Lattice gas on the triangles-in-kagome lattice, with V₁, V₁′, V₂′, ε_A and ε_B

The infinite triangles-in-kagome lattice has sites (2,0), (0,2), (2,2) of type A and (−1,−1), (2,−1), (1,1), (2,1), (−1,2), (1,2) of type B, repeated with periods (4,0) and (0,4), with metric R² = x² + xy + y². Each site has an occupation n = 0 or 1, and H = Σ V nᵢnⱼ, counting each pair once, with couplings labelled by symmetry class. A particle also costs ε_A on type A and ε_B on type B.

class | R² | example | pairs per site
1 | 1 | (2,0) to (1,1), A–B | 4/3
1′ | 1 | (1,1) to (2,1), B–B | 2/3
2′ | 3 | (2,−1) to (1,1), B–B | 2/3

Bound the least energy per site E₀ at each density θ from 0 to 1, for (V₁, V₁′, V₂′, ε_A, ε_B) = (12, 4, 3, 3, 0), (6, 5, 2, 0, 0) and (3, 2, 1, 0, 1).

With spatial averages θ = ⟨n⟩ and P = ⟨nᵢnⱼ⟩, the energy per site is E = (4/3)V₁P₁ + (2/3)V₁′P₁′ + (2/3)V₂′P₂′ + (1/3)ε_A θ_A + (2/3)ε_B θ_B. An inequality that holds in every state of a small cluster can be averaged over all the cluster's symmetry images. That makes it a linear constraint on these moments in any configuration, periodic or not. Below, a, b, c, … are the values on a cluster's sites, in order, and brackets give the classes of their pairs. Coexisting domains of two structures attain the chord between their points (θ, E). Kanamori's method proves a chord to be E₀ by writing E minus the chord as a sum of nonnegative terms. Overall θ = (θ_A + 2θ_B)/3.

For (12, 4, 3, 3, 0), E = θ_A + 16P₁ + (8/3)P₁′ + 2P₂′. A search of periodic cells suggests these structures, with moments (θ_A, θ_B, P₁, P₁′, P₂′):
I: the empty lattice; (0, 0, 0, 0, 0); θ = 0, E = 0
II: particles only at (2,1), (2,3), with periods (4,0), (0,4) (9-site cell); (0, 1/3, 0, 0, 0); θ = 2/9, E = 0
III: particles only where x − y ≡ 0 mod 4 (9-site cell); (1/3, 1/3, 0, 0, 0); θ = 1/3, E = 1/3
IV: particles only where y ≡ 1 mod 2 (9-site cell); (0, 2/3, 0, 1/3, 1/3); θ = 4/9, E = 14/9
V: vacancies on type A and particles on type B; (0, 1, 0, 1, 1); θ = 2/3, E = 14/3
VI: the full lattice; (1, 1, 1, 1, 1); θ = 1, E = 65/3

Chord I–II is exact, as E = θ_A + 16P₁ + (8/3)P₁′ + 2P₂′ ≥ 0.
On the equilateral triangle a (1,1), b (2,1), c (1,2) [types BBB; all pairs in class 1′], the integer N = a+b+c has ⟨N⟩ = 3θ_B and ⟨N²⟩ = 3θ_B + 6P₁′, so (N−1)(N−2) ≥ 0 gives L₁ = 1 − 3θ_B + 3P₁′ ≥ 0.
Chord II–III is exact, as E − (3θ − 2/3) = (2/3)L₁ + 16P₁ + (2/3)P₁′ + 2P₂′ ≥ 0.
On the triangle a (2,−1), b (2,0), c (1,1) [types BAB; ab, bc in class 1; ac in 2′], (a+b+c−1)(a+b+c−2) ≥ 0 gives L₂ = 1 − θ_A − 2θ_B + 2P₁ + P₂′ ≥ 0.
On (2,0), (1,1), (2,1) [types ABB; ab, ac in 1; bc in 1′], (a+b+c−1)(a+b+c−2) ≥ 0 gives L₃ = 1 − θ_A − 2θ_B + 2P₁ + P₁′ ≥ 0.
Chord III–IV is exact, as E − (11θ − 10/3) = (2/3)L₁ + 2L₂ + (2/3)L₃ + (32/3)P₁ ≥ 0.
Chord IV–V is exact, as E − (14θ − 14/3) = 2L₂ + (8/3)L₃ + θ_A + (20/3)P₁ ≥ 0.
On (2,0), (1,1) [types AB; in class 1], L₄ = ⟨(1−a)(1−b)⟩ = 1 − θ_A − θ_B + P₁ ≥ 0.
On (2,−1), (1,1) [types BB; in class 2′], L₅ = ⟨(1−a)(1−b)⟩ = 1 − 2θ_B + P₂′ ≥ 0.
On (1,1), (2,1) [types BB; in class 1′], L₆ = ⟨(1−a)(1−b)⟩ = 1 − 2θ_B + P₁′ ≥ 0.
Chord V–VI is exact, as E − (51θ − 88/3) = 16L₄ + 2L₅ + (8/3)L₆ + (26/3)(1 − θ_B) ≥ 0.

So at chemical potential μ the ground state has θ = 2/9 for 0 < μ < 3, θ = 1/3 for 3 < μ < 11, θ = 4/9 for 11 < μ < 14 and θ = 2/3 for 14 < μ < 51. A linear program at fixed θ also bounds E₀, starting from the range that the one-site moments leave each term alone (Fréchet's inequalities). The table gives its bound at the θ of II, III, IV and V as larger clusters are admitted, and the worst gap there, relative to the 140/27 by which V beats a random arrangement with the same θ, which has E = 266/27.

θ | 2/9 | 1/3 | 4/9 | 2/3 | gap
each term alone (Fréchet) | 0 | 0 | 1/3 | 14/3 | 24%
plus L on ≤ 3 sites | 0 | 1/3 | 14/9 | 14/3 | 0

For (6, 5, 2, 0, 0), E = 8P₁ + (10/3)P₁′ + (4/3)P₂′. The candidates are:
I: θ = 0, E = 0
III: θ = 1/3, E = 0
VII: vacancies only where y ≡ 1 mod 2 (9-site cell); (1, 1/3, 1/3, 0, 0); θ = 5/9, E = 8/3
VIII: vacancies only where 2x + y ≡ 0 mod 4 (9-site cell); (2/3, 2/3, 1/3, 1/3, 1/3); θ = 2/3, E = 38/9
IX: vacancies only at (2,1), (2,3), with periods (4,0), (0,4) (9-site cell); (1, 2/3, 2/3, 1/3, 1/3); θ = 7/9, E = 62/9
VI: θ = 1, E = 38/3

Chord I–III is exact, as E = 8P₁ + (10/3)P₁′ + (4/3)P₂′ ≥ 0.
Chord III–VII is exact, as E − (12θ − 4) = (4/3)L₂ + (8/3)L₃ + (2/3)P₁′ ≥ 0.
Chord VII–VIII is exact, as E − (14θ − 46/9) = (4/9)L₁ + (4/3)L₂ + 2L₃ + (4/3)L₄ ≥ 0.
Chord VIII–IX is exact, as E − (24θ − 106/9) = (4/9)L₁ + 8L₄ + (4/3)L₅ + 2L₆ ≥ 0.
Chord IX–VI is exact, as E − (26θ − 40/3) = 8L₄ + (4/3)L₅ + (10/3)L₆ + (2/3)(1 − θ_A) ≥ 0.
So θ = 1/3 for 0 < μ < 12, θ = 5/9 for 12 < μ < 14, θ = 2/3 for 14 < μ < 24 and θ = 7/9 for 24 < μ < 26.

For (3, 2, 1, 0, 1), E = (2/3)θ_B + 4P₁ + (4/3)P₁′ + (2/3)P₂′. The candidates are:
I: θ = 0, E = 0
X: particles on type A and vacancies on type B; (1, 0, 0, 0, 0); θ = 1/3, E = 0
VII: θ = 5/9, E = 14/9
VIII: θ = 2/3, E = 22/9
IX: θ = 7/9, E = 34/9
VI: θ = 1, E = 20/3

Chord I–X is exact, as E = (2/3)θ_B + 4P₁ + (4/3)P₁′ + (2/3)P₂′ ≥ 0.
Chord X–VII is exact, as E − (7θ − 7/3) = (2/3)L₂ + L₃ + (2/3)L₄ + (1/3)P₁′ ≥ 0.
Chord VII–VIII is exact, as E − (8θ − 26/9) = (2/9)L₁ + (2/3)L₂ + (2/3)L₃ + (4/3)L₄ ≥ 0.
Chord VIII–IX is exact, as E − (12θ − 50/9) = (2/9)L₁ + 4L₄ + (2/3)L₅ + (2/3)L₆ ≥ 0.
Chord IX–VI is exact, as E − (13θ − 19/3) = 4L₄ + (2/3)L₅ + (4/3)L₆ + (1/3)(1 − θ_A) ≥ 0.
So θ = 1/3 for 0 < μ < 7, θ = 5/9 for 7 < μ < 8, θ = 2/3 for 8 < μ < 12 and θ = 7/9 for 12 < μ < 13.

The searches whose results were kept took 0.4 s.